Bounding an observable with 2-RDM conditions: two As–H σ bonds of arsine with its As–H2, As–H3 and As–H4 bonds stretched to 3.45 Å

Arsine (AsH₃, SMILES [AsH3]), with its As–H2, As–H3 and As–H4 bonds stretched from 1.50 to 3.45 Å. We keep 4 electrons in 4 delocalized RHF/def2-SVP orbitals, named by their main parts, and freeze the other 32. Filled in the mean field: 1 = σ(As–H3) + σ(As–H4), 2 = σ(As–H3) − σ(As–H4). Empty: 3 = σ*(As–H3) − σ*(As–H4), 4 = σ*(As–H3) + σ*(As–H4).

H = Σ h_pq E_pq + ½ Σ (pq|rs)(E_pq E_rs − δ_qr E_ps), where E_pq = a_p†a_q + b_p†b_q, and a and b annihilate up and down electrons. Our bounds are for this finite model, defined by these rounded integrals, with h_pq = h_qp, (pq|rs) = (qp|rs) = (rs|pq) and all others zero. All energies are in millihartree.
h11 = −986, h22 = −979, h33 = −948, h44 = −954, h14 = −42, h23 = −35
(11|11) = 255, (11|22) = 245, (11|33) = 253, (11|44) = 265, (22|22) = 253, (22|33) = 263, (22|44) = 254, (33|33) = 281, (33|44) = 269, (44|44) = 283
(12|12) = 75, (13|13) = 63, (14|14) = 102, (23|23) = 105, (24|24) = 61, (34|34) = 79
(11|23) = −11, (22|14) = −7, (22|23) = 1, (33|12) = 1, (33|13) = −1, (33|14) = −6, (33|23) = 5, (33|24) = −1, (33|34) = 1, (44|12) = −1, (44|13) = 1, (44|14) = 10, (44|23) = −4, (44|24) = 1, (44|34) = −1
(12|13) = −57, (12|24) = −55, (12|34) = 75, (13|23) = 1, (13|24) = 62, (13|34) = −59, (14|23) = 93, (14|24) = −1, (24|34) = −58

We want two-sided bounds on A = s3, the probability that orbital 3 is singly occupied, in the lowest singlet. Which conditions matter for it? The variational 2-RDM (two-electron reduced density matrix) lower bound, or bootstrap, is a semidefinite program. Its unknowns are the one- and two-body moments (expectation values), and it minimizes ⟨H⟩ under conditions that the true state meets. The moments that it finds, the minimizer, need not be those of any state. They can be taken real, and averaged over spin rotations. We start with the sum rules ⟨N⟩ = 4, ⟨E_pq N⟩ = 4⟨E_pq⟩ and ⟨S²⟩ = 0, and with ⟨O†O⟩ ≥ 0 for every O that removes two electrons (the P condition), adds two (Q) or moves one (G). To bound A, we minimize ⟨A⟩ or ⟨−A⟩ instead, with the ceiling ⟨H⟩ ≤ −2814.68, which is just above the energy of CI in the configurations 2200, 1111, 2020, 0202, 0022, 2002, 0220 and 1201. We build several such CI states with the help of the exact eigenvector, and pick one with a small error. At each step we try further conditions, going on to larger ones, up to a limit, if none gains much. We shortlist them by their results, and from that list keep the cheapest that narrows the range at least half as much as the best. Tables also give the gain in the energy bound.

For orbital 1, say, α1 = a1†a1, β1 = b1†b1, α1′ = 1 − α1, n1 = E11, m1 = 2 − n1, S1 is its spin, and z1, s1 and d1 project on zero, single and double occupation. A configuration lists the number of electrons in each orbital. We compare with a trial state, here the lowest singlet eigenvector, at −2814.735. Its main configurations, with their weights rounded down, are 2200 40.6%, 1111 21.8%, 2020 14.7%, 0202 13.8%, 0022 8.2%, 2002 0.31%. Numbers are computed in floating point unless they are called proved. Proved bounds are rounded outwards. Unproved energies and gains can be off by 1 in their last digit, as we round them so that they add up. Working uses the printed numbers, an expectation value given without working uses the unrounded moments, and a 0 may be a small number rounded.

The trial state has ⟨A⟩ = 0.2181. Adding λA to H, made Hermitian, would change its energy by λ⟨A⟩ − ½χλ² to second order, with χ = 0.641 per hartree. So actual states with a small extra energy g can shift ⟨A⟩ by about √(2χg). P, Q and G bound the energy by −2816.822, which is g = 2.142 below the ceiling, and that suggests a range of ±0.0524. Diagonalizing H + λA for all λ shows that actual singlet states within that g shift it by −0.0500 and +0.0546 at most.

Step 1. The range is 0.0572 to 0.3630, a width of 0.3058. We always look at the end that is further from the trial state's value. Here that is the lower end, the minimizer of ⟨A⟩. We show a few of the moments, rounded, in units of 10⁻⁴. We mostly pick ones that differ a lot from the trial state's, or that A or a test below depends on.
moment | meaning | trial state | minimizer
d3 | orbital 3 doubly occupied | 2332 | 3134
s3 | orbital 3 singly occupied | 2181 | 572
m1n4 | holes in orbital 1 times electrons in orbital 4 | 11052 | 12680
S1·S3 | spin correlation of orbital 1 and orbital 3 | −835 | −138
S3·S4 | spin correlation of orbital 3 and orbital 4 | −1310 | −468
E32² | a pair from orbital 2 to orbital 3 | −7048 | −8702
E41² | a pair from orbital 1 to orbital 4 | −6964 | −8638
Against the trial state, the minimizer changes the terms of H that move no electrons by −10.48. Among the others, it saves most on moving a pair from orbital 2 to orbital 3 (−17.37), then a pair from orbital 1 to orbital 4 (−17.07).

To find the numbered tests, we scan thousands of simple inequalities at the minimizer, and pick a few that it breaks, favouring short ones with a large estimated gain.

Erdahl's T1 condition is ⟨O†O + OO†⟩ ≥ 0 for any sum O of products of three annihilators. The three-body terms cancel.
(1) This tests the amplitude for moving two electrons from orbitals 1 and 3 to orbitals 2 and 4 with the T1 operators u = a1b3a4, v = a2a4b4 and w = a2a3b3, writing (u,v) for ⟨u†v + vu†⟩.
(u,u) = ⟨α1β3α4 + α1′β3′α4′⟩ = ⟨½ m1 − ¼ m1n3 − ¼ m1n4 + ¼ n3n4 − ⅓ S1·S3 + ⅓ S1·S4 − ⅓ S3·S4⟩ = ½(6726) − ¼(5524) − ¼(12680) + ¼(5333) − ⅓(−138) + ⅓(171) − ⅓(−468) ≈ 404
(v,v) = ⟨α2α4β4 + α2′α4′β4′⟩ = ⟨½ m2 + d4 − ½ m2n4⟩ = ½(6845) + 3008 − ½(5398) = 3731.5
(w,w) = ⟨α2α3β3 + α2′α3′β3′⟩ = ⟨½ m2 + d3 − ½ m2n3⟩ = ½(6845) + 3134 − ½(12918) = 97.5
(u,v) = ⟨−a2†b4†b3a1⟩ = ⟨−⅓ E21E43 − ⅙ E41E23⟩ = −⅓(−5049) − ⅙(627) = 1578.5
(u,w) = ⟨−a1†a4†a3a2⟩ = ⟨−⅙ E12E43 + ⅙ E42E13⟩ = −⅙(−767) + ⅙(737) ≈ 251
(v,w) = ⟨a4†b4†b3a3⟩ = ⟨½ E43²⟩ = ½(763) = 381.5
For O = 5u − 2v − w, (O,O) = 25(404) + 4(3731.5) + 97.5 − 20(1578.5) − 10(251) + 4(381.5) = −7430.5, which is impossible. The trial state gives 5572.

T2 is like T1, but for products of a creator followed by two annihilators.
(2) This tests the amplitude for moving two electrons from orbitals 1 and 3 to orbitals 2 and 4 with the T2 operators u = b3†b1a3, v = b3†b2a4 and w = b3†a2b4.
(u,u) = ⟨β1α3β3′ + β1′α3′β3⟩ = ⟨½ n3 − d3 − ⅔ S1·S3⟩ = ½(6841) − 3134 − ⅔(−138) = 378.5
(v,v) = ⟨β2β3′α4 + β2′β3α4′⟩ = ⟨½ n4 + ¼ m2n3 − ¼ m2n4 − ¼ n3n4 − ⅓ S2·S3 − ⅓ S2·S4 + ⅓ S3·S4⟩ = ½(6730) + ¼(12918) − ¼(5398) − ¼(5333) − ⅓(177) − ⅓(−238) + ⅓(−468) ≈ 3776
(w,w) = ⟨α2β3′β4 + α2′β3β4′⟩ = ⟨½ n4 + ¼ m2n3 − ¼ m2n4 − ¼ n3n4 + ⅓ S2·S3 − ⅓ S2·S4 − ⅓ S3·S4⟩ = ½(6730) + ¼(12918) − ¼(5398) − ¼(5333) + ⅓(177) − ⅓(−238) − ⅓(−468) ≈ 4206
(u,v) = ⟨a4†b2†b1a3⟩ = ⟨⅓ E21E43 + ⅙ E41E23⟩ = ⅓(−5049) + ⅙(627) = −1578.5
(u,w) = ⟨−a2†b4†b1a3⟩ = ⟨−⅙ E21E43 − ⅓ E41E23⟩ = −⅙(−5049) − ⅓(627) = 632.5
(v,w) = ⟨−a2†b4†b2a4⟩ = ⟨⅔ S2·S4⟩ = ⅔(−238) ≈ −159
For O = 8u + 3v − w, (O,O) = 64(378.5) + 9(3776) + 4206 + 48(−1578.5) − 16(632.5) − 6(−159) = −22520, which is impossible. The trial state gives 31069.

Three sets in braces give the orbitals for each of O's three factors. Doublet or quartet limits O to that spin. The Brillouin conditions are ⟨[H, E_pq]⟩ = 0, which holds in any eigenstate.
A condition's cost is its number of Lagrange multipliers: one for an equation or inequality, and r(r + 1)/2 for each spin block with r rows, which makes 424 for P, Q and G.
To search for good orbitals for a type of condition, we estimate the gains of many choices for the end that we look at, solve with up to three of the most promising, and list the best for that end. Other candidates may just take the orbitals of a numbered test. In all we solve with 8 conditions, and list 7.
condition | cost | energy gain | least ⟨A⟩ | greatest ⟨A⟩ | width
(1) alone | 1 | 0.000 | 0.1133 | 0.3630 | 0.2497
(1) with any coefficients | 6 | 0.787 | 0.1210 | 0.3528 | 0.2318
(2) with any coefficients | 6 | 0.048 | 0.0980 | 0.3630 | 0.2650
Brillouin conditions | 6 | 0.000 | 0.0573 | 0.3629 | 0.3056
quartet T1 | 10 | 0.000 | 0.0572 | 0.3630 | 0.3058
quartet T2 on {1,3}†{2,4}{3,4} | 21 | 0.921 | 0.1010 | 0.3621 | 0.2611
(2) for every choice of orbitals | 24 | 0.000 | 0.0979 | 0.3630 | 0.2651
The Brillouin conditions close 0% of the energy gap, and under 1% of the range. We keep (1) alone.

Step 2. We look at the upper end, the minimizer of ⟨−A⟩.
moment | meaning | trial state | minimizer
s3 | orbital 3 singly occupied | 2181 | 3630
S1·S2 | spin correlation of orbital 1 and orbital 2 | −1310 | −2178
S3·S4 | spin correlation of orbital 3 and orbital 4 | −1310 | −2210
E21E43 | electrons from orbital 1 to orbital 2 and from orbital 3 to orbital 4 | −6518 | −8197
E41E32 | electrons from orbital 1 to orbital 4 and from orbital 2 to orbital 3 | −1094 | −2204

(3) An odd number of electrons in orbitals 1, 3 and 4 leaves a net spin. With Y = m1 + n3 − n4 − 1 and T = S1 + S3 + S4, Y + 2Tz is odd, so its square is at least 1, and averaging over rotations gives 3Y² + 4T² ≥ 3.
⟨Y²⟩ = ⟨1 − m1 − n3 + 3 n4 + 2 z1 + 2 d3 + 2 d4 + 2 m1n3 − 2 m1n4 − 2 n3n4⟩ = 6129
⟨T²⟩ = ⟨¾ s1 + ¾ s3 + ¾ s4 + 2 S1·S3 + 2 S1·S4 + 2 S3·S4⟩ = 2534
⟨3Y² + 4T² − 3⟩ = 3(6129) + 4(2534) − 30000 = −1477, which is impossible. The trial state gives 1354.

(4) This tests the amplitude for moving two electrons from orbitals 1 and 3 to orbitals 2 and 4 with the T2 operators u = b2†a1a3, v = b2†a2a4 and w = b1†a1a4.
(u,u) = ⟨α1β2′α3 + α1′β2α3′⟩ = ⟨½ m1 − ¼ m1m2 − ¼ m1n3 + ¼ m2n3 + ⅓ S1·S2 + ⅓ S1·S3 + ⅓ S2·S3⟩ = 2369
(v,v) = ⟨α2β2′α4 + α2′β2α4′⟩ = ⟨½ m2 − z2 + ⅔ S2·S4⟩ = 951
(w,w) = ⟨α1β1′α4 + α1′β1α4′⟩ = ⟨½ m1 − z1 + ⅔ S1·S4⟩ = 2295
(u,v) = ⟨a2†a4†a3a1⟩ = ⟨⅙ E21E43 − ⅙ E41E23⟩ = −1657
(u,w) = ⟨−a4†b2†b1a3⟩ = ⟨−⅓ E21E43 − ⅙ E41E23⟩ = 2442
(v,w) = ⟨−a1†b2†b1a2⟩ = ⟨⅔ S1·S2⟩ = −1452
For O = 3u + 3v − w, (O,O) = 9(2369) + 9(951) + 2295 + 18(−1657) − 6(2442) − 6(−1452) = −3591, which is impossible. The trial state gives 2887.

T2′ extends T2 by letting each of its two squares add its own single annihilators, on any of the same orbitals, to O.
We solve with 8 conditions, and list 6.
condition | cost | energy gain | least ⟨A⟩ | greatest ⟨A⟩ | width
(3) alone | 1 | 0.000 | 0.1133 | 0.3618 | 0.2485
Brillouin conditions | 6 | 0.000 | 0.1134 | 0.3629 | 0.2495
(4) with any coefficients | 6 | 0.625 | 0.1186 | 0.3419 | 0.2233
(3) for every choice of orbitals | 12 | 0.000 | 0.1133 | 0.3618 | 0.2485
T2′ on {3}†{1}{4} | 37 | 0.252 | 0.1133 | 0.3618 | 0.2485
T2 on {1,4}†{2,3}{2,3} | 39 | 0.454 | 0.1149 | 0.3506 | 0.2357
We keep (4) with any coefficients.

Step 3. We look at the upper end, the minimizer of ⟨−A⟩.
moment | meaning | trial state | minimizer
d3 | orbital 3 doubly occupied | 2332 | 1788
s3 | orbital 3 singly occupied | 2181 | 3419
S1·S2 | spin correlation of orbital 1 and orbital 2 | −1310 | −2112
S3·S4 | spin correlation of orbital 3 and orbital 4 | −1310 | −2177
E41E32 | electrons from orbital 1 to orbital 4 and from orbital 2 to orbital 3 | −1094 | −2862

(5) This tests the amplitude for moving two electrons from orbitals 1 and 2 to orbitals 3 and 4 with the T1 operators u = a2a3b3, v = a1a3b4 and w = a1b1a2.
(u,u) = ⟨α2α3β3 + α2′α3′β3′⟩ = ⟨½ m2 + d3 − ½ m2n3⟩ = −79, which is already impossible
(v,v) = ⟨α1α3β4 + α1′α3′β4′⟩ = ⟨½ m1 − ¼ m1n3 − ¼ m1n4 + ¼ n3n4 + ⅓ S1·S3 − ⅓ S1·S4 − ⅓ S3·S4⟩ = 1103
(w,w) = ⟨α1β1α2 + α1′β1′α2′⟩ = ⟨1 − m1 − ½ m2 + z1 + ½ m1m2⟩ = 4223
(u,v) = ⟨a1†b4†b3a2⟩ = ⟨⅓ E12E43 + ⅙ E42E13⟩ = −336
(u,w) = ⟨a3†b3†b1a1⟩ = ⟨½ E31²⟩ = −374
(v,w) = ⟨−a3†b4†b1a2⟩ = ⟨−⅙ E31E42 − ⅓ E41E32⟩ = 2083
For O = 5u + 3v − w, (O,O) = 25(−79) + 9(1103) + 4223 + 30(−336) − 10(−374) − 6(2083) = −6663, which is impossible. The trial state gives 1664.

(6) This tests the amplitude for moving two electrons from orbitals 1 and 3 to orbitals 2 and 4 with the T2 operators u = b1†a2a3, v = b2†a2a4 and w = b2†a1a3.
(u,u) = ⟨β1′α2α3 + β1α2′α3′⟩ = ⟨½ m2 − ¼ m1m2 + ¼ m1n3 − ¼ m2n3 + ⅓ S1·S2 + ⅓ S1·S3 + ⅓ S2·S3⟩ = −36, which is already impossible
(v,v) = ⟨α2β2′α4 + α2′β2α4′⟩ = ⟨½ m2 − z2 + ⅔ S2·S4⟩ = 1053
(w,w) = ⟨α1β2′α3 + α1′β2α3′⟩ = ⟨½ m1 − ¼ m1m2 − ¼ m1n3 + ¼ m2n3 + ⅓ S1·S2 + ⅓ S1·S3 + ⅓ S2·S3⟩ = 2475
(u,v) = ⟨−a4†b1†b2a3⟩ = ⟨−⅓ E12E43 − ⅙ E42E13⟩ = 336
(u,w) = ⟨−a2†b2†b1a1⟩ = ⟨−½ E21²⟩ = −363
(v,w) = ⟨a2†a4†a3a1⟩ = ⟨⅙ E21E43 − ⅙ E41E23⟩ = −1600
For O = 3u − 2v − w, (O,O) = 9(−36) + 4(1053) + 2475 − 12(336) − 6(−363) + 4(−1600) = −1891, which is impossible. The trial state gives 895.

Braces limit O to some orbitals.
We solve with 15 conditions, and list 9.
condition | cost | energy gain | least ⟨A⟩ | greatest ⟨A⟩ | width
(5) alone | 1 | 0.000 | 0.1186 | 0.3268 | 0.2082
(6) alone | 1 | 0.000 | 0.1186 | 0.3277 | 0.2091
T1 on {2,3} | 3 | 0.013 | 0.1196 | 0.3387 | 0.2191
(5) with any coefficients | 6 | 0.631 | 0.1237 | 0.3252 | 0.2015
Brillouin conditions | 6 | 0.000 | 0.1186 | 0.3418 | 0.2232
(6) with any coefficients | 6 | 0.639 | 0.1248 | 0.3147 | 0.1899
quartet T1 | 10 | 0.000 | 0.1186 | 0.3419 | 0.2233
quartet T2 on {1,2,4}†{2,4}{3,4} | 45 | 0.815 | 0.1329 | 0.3136 | 0.1807
T1 on {3}{1,2,3}{2,3,4} | 61 | 0.799 | 0.1442 | 0.3084 | 0.1642
We keep (6) with any coefficients.

Step 4. We look at the upper end, the minimizer of ⟨−A⟩.
moment | meaning | trial state | minimizer
s3 | orbital 3 singly occupied | 2181 | 3147
S1·S2 | spin correlation of orbital 1 and orbital 2 | −1310 | −1979
S3·S4 | spin correlation of orbital 3 and orbital 4 | −1310 | −1979
E12E43 | electrons from orbital 2 to orbital 1 and from orbital 3 to orbital 4 | −912 | −1531
E41E32 | electrons from orbital 1 to orbital 4 and from orbital 2 to orbital 3 | −1094 | −2017

(7) This tests the amplitude for moving two electrons from orbitals 1 and 3 to orbitals 2 and 4 with the T2 operators u = b4†a2a4, v = b3†a1a4 and w = b4†a1a3.
(u,u) = ⟨α2α4β4′ + α2′α4′β4⟩ = ⟨½ n4 − d4 + ⅔ S2·S4⟩ = 901
(v,v) = ⟨α1β3′α4 + α1′β3α4′⟩ = ⟨½ n4 + ¼ m1n3 − ¼ m1n4 − ¼ n3n4 + ⅓ S1·S3 + ⅓ S1·S4 + ⅓ S3·S4⟩ = 124
(w,w) = ⟨α1α3β4′ + α1′α3′β4⟩ = ⟨½ n3 − ¼ m1n3 + ¼ m1n4 − ¼ n3n4 + ⅓ S1·S3 + ⅓ S1·S4 + ⅓ S3·S4⟩ = 2736
(u,v) = ⟨−a1†b4†b3a2⟩ = ⟨−⅓ E12E43 − ⅙ E42E13⟩ = 327
(u,w) = ⟨a2†a4†a3a1⟩ = ⟨⅙ E21E43 − ⅙ E41E23⟩ = −1565
(v,w) = ⟨−a4†b4†b3a3⟩ = ⟨−½ E43²⟩ = −463
For O = 5u − 4v + 2w, (O,O) = 25(901) + 16(124) + 4(2736) − 40(327) + 20(−1565) − 16(−463) = −1519, which is impossible. The trial state gives 530.

We can ask that a few orbitals have a positive reduced density matrix, with only the electron numbers and spins that the other orbitals can complete. Its higher moments are new unknowns, shared with any other condition on those orbitals. A triangle inequality says that the probabilities of an occupation pattern on three spin orbitals and of its opposite have a nonnegative sum.
We solve with 18 conditions, and list 10.
condition | cost | energy gain | least ⟨A⟩ | greatest ⟨A⟩ | width
(7) alone | 1 | 0.000 | 0.1248 | 0.3089 | 0.1841
Brillouin conditions | 6 | 0.004 | 0.1248 | 0.3147 | 0.1899
(7) for every choice of orbitals | 24 | 0.000 | 0.1248 | 0.3089 | 0.1841
T1 on {1,4}{1,4}{2,3} | 39 | 0.225 | 0.1680 | 0.2956 | 0.1276
quartet T2 on {1,3,4} | 45 | 0.197 | 0.1372 | 0.3094 | 0.1722
density matrix of {2,3,4} | 78 | 0.383 | 0.1654 | 0.3025 | 0.1371
all triangle inequalities | 112 | 0.000 | 0.1248 | 0.3147 | 0.1899
quartet T2 on {1,3,4}†{1,3,4}{2,3,4} | 171 | 0.381 | 0.1846 | 0.2839 | 0.0993
T2 on {1,2,3}†{3}{1,2,4} | 216 | 0.250 | 0.1407 | 0.3047 | 0.1640
all of T1 | 220 | 0.424 | 0.1900 | 0.2792 | 0.0892
We keep T1 on {1,4}{1,4}{2,3}.

Step 5. We look at the upper end, the minimizer of ⟨−A⟩.
moment | meaning | trial state | minimizer
s3 | orbital 3 singly occupied | 2181 | 2956
S1·S2 | spin correlation of orbital 1 and orbital 2 | −1310 | −1921
S3·S4 | spin correlation of orbital 3 and orbital 4 | −1310 | −1930
E12E43 | electrons from orbital 2 to orbital 1 and from orbital 3 to orbital 4 | −912 | −1756
E41E32 | electrons from orbital 1 to orbital 4 and from orbital 2 to orbital 3 | −1094 | −2272

(8) This tests the amplitude for moving two electrons from orbitals 2 and 3 to orbitals 1 and 4 with the T2 operators u = b4†a3a4, v = b2†a1a4 and w = b1†a1a3.
(u,u) = ⟨α3α4β4′ + α3′α4′β4⟩ = ⟨½ n4 − d4 + ⅔ S3·S4⟩ = 166
(v,v) = ⟨α1β2′α4 + α1′β2α4′⟩ = ⟨½ m1 − ¼ m1m2 − ¼ m1n4 + ¼ m2n4 + ⅓ S1·S2 + ⅓ S1·S4 + ⅓ S2·S4⟩ = 178
(w,w) = ⟨α1β1′α3 + α1′β1α3′⟩ = ⟨½ m1 − z1 + ⅔ S1·S3⟩ = 909
(u,v) = ⟨−a1†b4†b2a3⟩ = ⟨−⅙ E12E43 − ⅓ E42E13⟩ = −115
(u,w) = ⟨a1†b4†b1a4⟩ = ⟨−⅔ S1·S4⟩ = −372
(v,w) = ⟨−a4†b1†b2a3⟩ = ⟨−⅓ E12E43 − ⅙ E42E13⟩ = 382
For O = 10u − 9v + 8w, (O,O) = 100(166) + 81(178) + 64(909) − 180(−115) + 160(−372) − 144(382) = −4634, which is impossible. The trial state gives 1419.

We solve with 18 conditions, and list 10. From a long list like this one we also drop some at random, but never the best of all for that end.
condition | cost | energy gain | least ⟨A⟩ | greatest ⟨A⟩ | width
Brillouin conditions | 6 | 0.009 | 0.1683 | 0.2954 | 0.1271
(8) with any coefficients | 6 | 0.000 | 0.1680 | 0.2928 | 0.1248
density matrix of {1,4} | 15 | 0.121 | 0.1680 | 0.2913 | 0.1233
(8) for every choice of orbitals | 24 | 0.000 | 0.1680 | 0.2928 | 0.1248
density matrix of {1,2,3} | 78 | 0.235 | 0.1907 | 0.2857 | 0.0950
all triangle inequalities | 112 | 0.000 | 0.1680 | 0.2956 | 0.1276
quartet T2 on {1,3,4}†{1,3,4}{2,3,4} | 171 | 0.156 | 0.1846 | 0.2839 | 0.0993
all of T1 | 220 | 0.199 | 0.1900 | 0.2792 | 0.0892
density matrices of {1,2,3}, {1,2,4} and {1,3,4} | 234 | 0.336 | 0.1992 | 0.2809 | 0.0817
all of T2 | 2380 | 0.419 | 0.2052 | 0.2552 | 0.0500
We keep the density matrices of {1,2,3}, {1,2,4} and {1,3,4}.

For comparison, we add whole conditions to P, Q and G in place of ours.
condition | cost | energy gap | width | width with the Brillouin conditions too
all of T1 | 220 | 0.399 | 0.0892 | 0.0892
all of T2′ | 2928 | 0.179 | 0.0500 | 0.0500

For the conditions that we kept, the Lagrange multipliers write A and −A as constants plus terms with nonnegative expectation values (sum-of-squares certificates, too long to print). Rounding them and the trial state, checking in exact arithmetic and rounding the result outwards proves 0.1992 ≤ ⟨A⟩ ≤ 0.2809.